Ground-state bootstrap of an anharmonic well in a magnetic field

A spinless particle of unit mass and charge moves in ℝ³, with ħ = 1, in a uniform field B = 3 along z. H = ½(p − A)² + V, with A = ½B(−y, x, 0) and
  V = −0.5(x² + y² + z²) + 0.5(x² + y² + z²)².
Bound the ground energy E₀ on both sides.

Bounds, including those on V and trial energies, are rounded outwards (lower ones down, upper ones up). Widths, growth factors and percentages come from the printed numbers, and keep two significant digits.

Expanded,
  H = 0.5p_x² + 0.5p_y² + 0.5p_z² − 1.5xp_y + 1.5yp_x + 0.5x⁴ + x²y² + x²z² + 0.5y⁴ + y²z² + 0.5z⁴ + 0.625x² + 0.625y² − 0.5z².
Means are averaged over the symmetries z → −z; (x, y) → (−x, −y); y → −y with complex conjugation; (x, y) → (y, −x). H also conserves xp_y − yp_x. The equations of motion are
  i[H, x] = p_x + 1.5y
  i[H, y] = p_y − 1.5x
  i[H, z] = p_z
  i[H, p_x] = 1.5p_y − 2x³ − 2xy² − 2xz² − 1.25x
  i[H, p_y] = −1.5p_x − 2x²y − 2y³ − 2yz² − 1.25y
  i[H, p_z] = −2x²z − 2y²z − 2z³ + z
and stationarity gives
  O = xp_x: ⟨p_x²⟩ + 1.5⟨xp_y⟩ + 1.5⟨yp_x⟩ − 2⟨x⁴⟩ − 2⟨x²y²⟩ − 2⟨x²z²⟩ − 1.25⟨x²⟩ = 0
  O = yp_y: ⟨p_y²⟩ − 1.5⟨xp_y⟩ − 1.5⟨yp_x⟩ − 2⟨x²y²⟩ − 2⟨y⁴⟩ − 2⟨y²z²⟩ − 1.25⟨y²⟩ = 0
  O = zp_z: ⟨p_z²⟩ − 2⟨x²z²⟩ − 2⟨y²z²⟩ − 2⟨z⁴⟩ + ⟨z²⟩ = 0
No operator lowers the ground energy, so ⟨O†[H, O]⟩ ≥ 0:
  O = x − iy: −⟨xp_y⟩ + ⟨yp_x⟩ + 1.5⟨x²⟩ + 1.5⟨y²⟩ + 1 ≥ 0
  O = p_x + ip_y: −1.5⟨p_x²⟩ − 1.5⟨p_y²⟩ + 2⟨x³p_y⟩ − 2⟨x²yp_x⟩ + 2⟨xy²p_y⟩ + 2⟨xz²p_y⟩ − 2⟨y³p_x⟩ − 2⟨yz²p_x⟩ + 1.25⟨xp_y⟩ − 1.25⟨yp_x⟩ + 4⟨x²⟩ + 4⟨y²⟩ + 2⟨z²⟩ + 1.25 ≥ 0
  O = p_x − ip_y: 1.5⟨p_x²⟩ + 1.5⟨p_y²⟩ − 2⟨x³p_y⟩ + 2⟨x²yp_x⟩ − 2⟨xy²p_y⟩ − 2⟨xz²p_y⟩ + 2⟨y³p_x⟩ + 2⟨yz²p_x⟩ − 1.25⟨xp_y⟩ + 1.25⟨yp_x⟩ + 4⟨x²⟩ + 4⟨y²⟩ + 2⟨z²⟩ + 1.25 ≥ 0
  O = p_x − ix: −⟨p_x²⟩ + 1.5⟨xp_y⟩ − 1.5⟨yp_x⟩ − 2⟨x⁴⟩ − 2⟨x²y²⟩ − 2⟨x²z²⟩ + 1.75⟨x²⟩ + ⟨y²⟩ + ⟨z²⟩ + 1.125 ≥ 0
  O = p_z − iz: −⟨p_z²⟩ − 2⟨x²z²⟩ − 2⟨y²z²⟩ − 2⟨z⁴⟩ + ⟨x²⟩ + ⟨y²⟩ + 4⟨z²⟩ ≥ 0
Products of x and p are Weyl-ordered.

The lowest Landau level and V ≥ −0.126, which a sum of squares proves, give E₀ ≥ 1.374. With mixed moments, H equals 1.78 + Σ v†Gv, where the positive pivots of G's Gaussian elimination show that it is a sum of squares:
  v = (x² + y² + z², 1), G = [0.5, −0.518; −0.518, 0.554], pivots ≈ 0.50, 0.017
    v†Gv = 0.5x⁴ + x²y² + x²z² + 0.5y⁴ + y²z² + 0.5z⁴ − 1.036x² − 1.036y² − 1.036z² + 0.554
  v = (p_y, ip_x, iy, x), G = [0.5, −0.411, −0.909, −0.75; −0.411, 0.5, 0.75, 0.909; −0.909, 0.75, 1.661, 1.37; −0.75, 0.909, 1.37, 1.661], pivots ≈ 0.50, 0.16, 0.0084, 0.0081
    v†Gv = 0.5p_x² + 0.5p_y² − 1.5xp_y + 1.5yp_x + 1.661x² + 1.661y² − 1.818
  v = (ip_z, z), G = [0.5, 0.516; 0.516, 0.536], pivots ≈ 0.50, 0.0035
    v†Gv = 0.5p_z² + 0.536z² − 0.516
So E₀ ≥ 1.78.

By themselves, squares O†O with O above weight 2 add nothing, since their leading terms can't cancel. They count in the rows that impose both ⟨O†O⟩ ≥ 0 and ⟨O†[H, O]⟩ ≥ 0. The weights are 1 for x, y and z and 2 for each momentum. The table has the least and greatest ⟨H⟩ that the constraints allow, for all O up to a weight, from exactly checked semidefinite duals. The width between them is relative to E₀ − min V ≈ 2.20.

constraints | free moments | lower | upper | width | seconds
squares only | 9 | 1.80 | none | — | 0.04
both, weight 2 | 9 | 1.80 | 2.44 | 0.29 | 0.09
both, weight 3 | 22 | 2.0774 | 2.122 | 0.020 | 0.2
both, weight 4 | 44 | 2.0798932 | 2.08002 | 5.8×10⁻⁵ | 0.9
both, weight 5 | 83 | 2.07990125 | 2.07990131 | 2.7×10⁻⁸ | 6

A trial state with 24 oscillator states a mode gives E₀ ≤ 2.07990126. With constraints left out at weight 4, each bound's distance from the opposite end of the best interval, [2.07990125, 2.07990126], grows by the factor in brackets:

restriction | lower | upper
momenta appear in no product | 2.048 (×4000) | 2.43 (×2900)
no product of two momenta | 2.079806 (×12) | 2.08022 (×2.7)
no O above weight 2 mixes variables | 2.054 (×3200) | 2.176 (×810)
⟨O†[H, O]⟩ ≥ 0 only to weight 3, stationarity kept | 2.0774 (×310) | 2.122 (×350)
⟨O†O⟩ only to weight 3 | 2.07944 (×57) | 2.0857 (×49)

With ⟨H⟩ at most the trial state's energy, the constraints bound other means, beside uncertified values.

mean of | certified at weight 4 | an optimum with squares only
L = xp_y − yp_x | [−0.00001, 0.00002] | 0 within 10⁻⁴
x² + y² | [0.50976, 0.50981] | 0.55
(x² + y²)² | [0.49649, 0.49654] | 0.41

The trial states (x + iy)ᵐ exp(−(x² + y²)/4v − z²/1.32) have energies
  m = 0: 0.25/v + 248911/660000 + 1.91v + 4v² ≤ 2.105 at v = 0.25
  m = 1: 0.5/v − 741089/660000 + 3.82v + 12v² ≤ 2.565 at v = 0.23
At B = 0, weight 4 and a trial state put the ground energy in [1.417265, 1.417269], so the diamagnetic shift is in [0.66263225, 0.66263626]. Keeping the zero-field state adds B²⟨x² + y²⟩/8 ≈ 0.776, which is 17% above the shift's upper bound. In other fields, at weight 4, with ⟨xp_y − yp_x⟩ in [−0.0001, 0.0001] in each:

B | E₀
1.5 | [1.60287, 1.60311]
4.5 | [2.70949, 2.70965]
6 | [3.40407, 3.40433]